Delsarte–Yudin bounds for 56 pure states on ℂP² with the Yukawa repulsion exp(−4r)/r

N = 56 pure states of a system with 3 levels act as classical particles. Unit vectors x and y have the distance r = √(1 − |⟨x,y⟩|²). The energy E sums exp(−4r)/r over all 1540 pairs, and E₀ is its minimum.

Bounds are rounded outwards (lower ones down, upper ones up). Gaps come from the printed bounds, and shares of the gap are rounded so that they add up.

Write exp(−4r)/r as f(t), with t = |⟨x,y⟩|². The zonal polynomials of ℂP² are P₁ = (3t − 1)/2, P₂ = (10t² − 8t + 1)/3, P₃ = (35t³ − 45t² + 15t − 1)/4, P₄ = (126t⁴ − 224t³ + 126t² − 24t + 1)/5, P₅ = (462t⁵ − 1050t⁴ + 840t³ − 280t² + 35t − 1)/6, … By the addition theorem, each structure factor S_k = 1 + (1/28) Σ_pairs P_k(t) is a sum of squares. For h = Σ c_k P_k,
E = 1568 c₀ − 28 h(1) + Σ_pairs (f − h) + 28 Σ_(k≥1) c_k S_k,
so E₀ ≥ 1568 c₀ − 28 h(1) if h ≤ f and c₁, c₂, … ≥ 0.

Where should h touch f? The uniform moments are ⟨t^j⟩ = 1/3, 1/6, 1/10, 1/15, 1/21, … If S₁ to S_m vanished, a particle's 55 partners would have Σ t^j = 56⟨t^j⟩ − 1 = 53/3, 25/3, 23/5, 41/15, 5/3, … up to j = m. Rule m, the Gauss or Radau quadrature for these sums, puts w partners at each root t of a polynomial. As f's derivatives are nonnegative, its Hermite interpolant there is an h ≤ f. Each has c_k ≥ 0, and proves E₀ ≥ 28 Σ w f. The last column is the rule's own 1 + Σ w P_(m+1)(t), which no real configuration can make negative. All entries are calculated from the unrounded t and w.
m | polynomial | t (w) | f(t) | lower bound | S_(m+1)
1 | 165t − 53 | 0.321 (55) | 0.04497 | 69.2 | −8.9
2 | t(53t − 25) | 0 (17.55), 0.472 (37.45) | 0.01832, 0.07515 | 87.8 | −5.9
3 | 235t² − 170t + 19 | 0.138 (32.48), 0.585 (22.52) | 0.02628, 0.1181 | 98.38 | −2.0
4 | t(95t² − 80t + 13) | 0 (7.18), 0.220 (30.05), 0.622 (17.77) | 0.01832, 0.03309, 0.1392 | 100.773 | 0.43
At m = 5, 175t³ − 135t² + 15t + 1 has a root outside (0, 1). Rule 4 has S₆ = 4.6, S₇ = −1.3, S₈ = 0.81, S₉ = 1.1, S₁₀ = 1.5.

For an explicit h of degree 4, round the nodes to 0, 0.2, 0.2, 0.6, 0.6 (doubled where h is tangent). Calculated unrounded and shown to 6 decimals, f's divided differences are
order 0: 0.018316, 0.031237, 0.031237, 0.125974, 0.125974
order 1: 0.064609, 0.089373, 0.236842, 0.555834
order 2: 0.123817, 0.368674, 0.797479
order 3: 0.408096, 1.072012
order 4: 1.106527
h = 0.018316 + 0.064609t + 0.123817t(t − 0.2) + 0.408096t(t − 0.2)² + 1.106527t(t − 0.2)²(t − 0.6)
= 0.018316 + 0.029613t + 0.270406t² − 0.698431t³ + 1.106527t⁴
= 0.07718 + 0.221813 P₁ + 0.23853 P₂ + 0.144997 P₃ + 0.04391 P₄.
Here f − h = t(t − 0.2)²(t − 0.6)² f⁽⁵⁾(ξ)/120 ≥ 0, h(1) = 0.72643 and E₀ ≥ 100.67.

Rule 4 violates S₇ ≥ 0. Linear programs go further, with h ≤ f proved in interval arithmetic.
degree | k > 4 held at S_k ≈ 0 | nearest shells t (w) with w ≥ 0.01, uncertified | lower bound | next S_k ≤ −0.002 (k ≤ 18) | seconds
7 | 7 | 0.023 (9.57), 0.236 (28.13), 0.625 (17.3) | 100.902 | S₈ = −0.47 | 0.04
8 | 7, 8 | 0.084 (7.7), 0.249 (25.41), 0.627 (17.07) | 100.953 | – | 0.04

The best of 1000 numerical descents has, numerically, 15 kinds of site, with t from 0 to 0.699. Its verified energy gives 100.953 ≤ E₀ ≤ 101.555. Random positions average 146.67, so the correlation energy (the amount that the upper bound saves) is 45.12. Relative to the correlation energy, the gap is 72% at degree 1, 30% at 2, 7.0% at 3, 1.7% at 4, 1.4% at 7 and 1.3% at 8.

Of the remaining gap of 0.602, Σ (f − h) supplies 60.0% (all shares are uncertified, and from unrounded values). Here the trial's pairs are assigned to the relaxed optimum's nearest shell in t:
r | partners, relaxed | partners, trial | share of gap
0.611 | 17.1 | 17.25 | 49.3%
0.867 | 25.4 | 22.71 | 9.7%
0.957 | 7.70 | 9.86 | 0.6%
1.000 | 4.82 | 5.18 | 0.4%
The S_k supply 40.0%. Forbidding P_k at degree 8 adds the last column to the relative gap. A 0 means zero within the solvers' tolerance.
k | c_k | relaxed S_k | trial S_k | share of gap | loss
1 | 0.227 | 0 | 2.1×10⁻⁵ | under 0.1% | 143%
2 | 0.249 | 0 | 0.0020 | 2.4% | 61%
3 | 0.156 | 0 | 0.0028 | 2.0% | 27%
4 | 0.0505 | 0 | 0.035 | 8.3% | 4.5%
5 | 0 | 0.76 | 1.2 | 0% | 0
6 | 0 | 3.6 | 2.6 | 0% | 0
7 | 0.00800 | 0 | 0.41 | 15.2% | 0.40%
8 | 0.00458 | 0 | 0.57 | 12.1% | 0.11%

No slack term can exceed the gap, so a ground state has every r ≥ 0.28 (by interval bounds on the last f − h; the trial's least is 0.549) and S₁ ≤ 0.602/(28c₁) ≤ 0.095.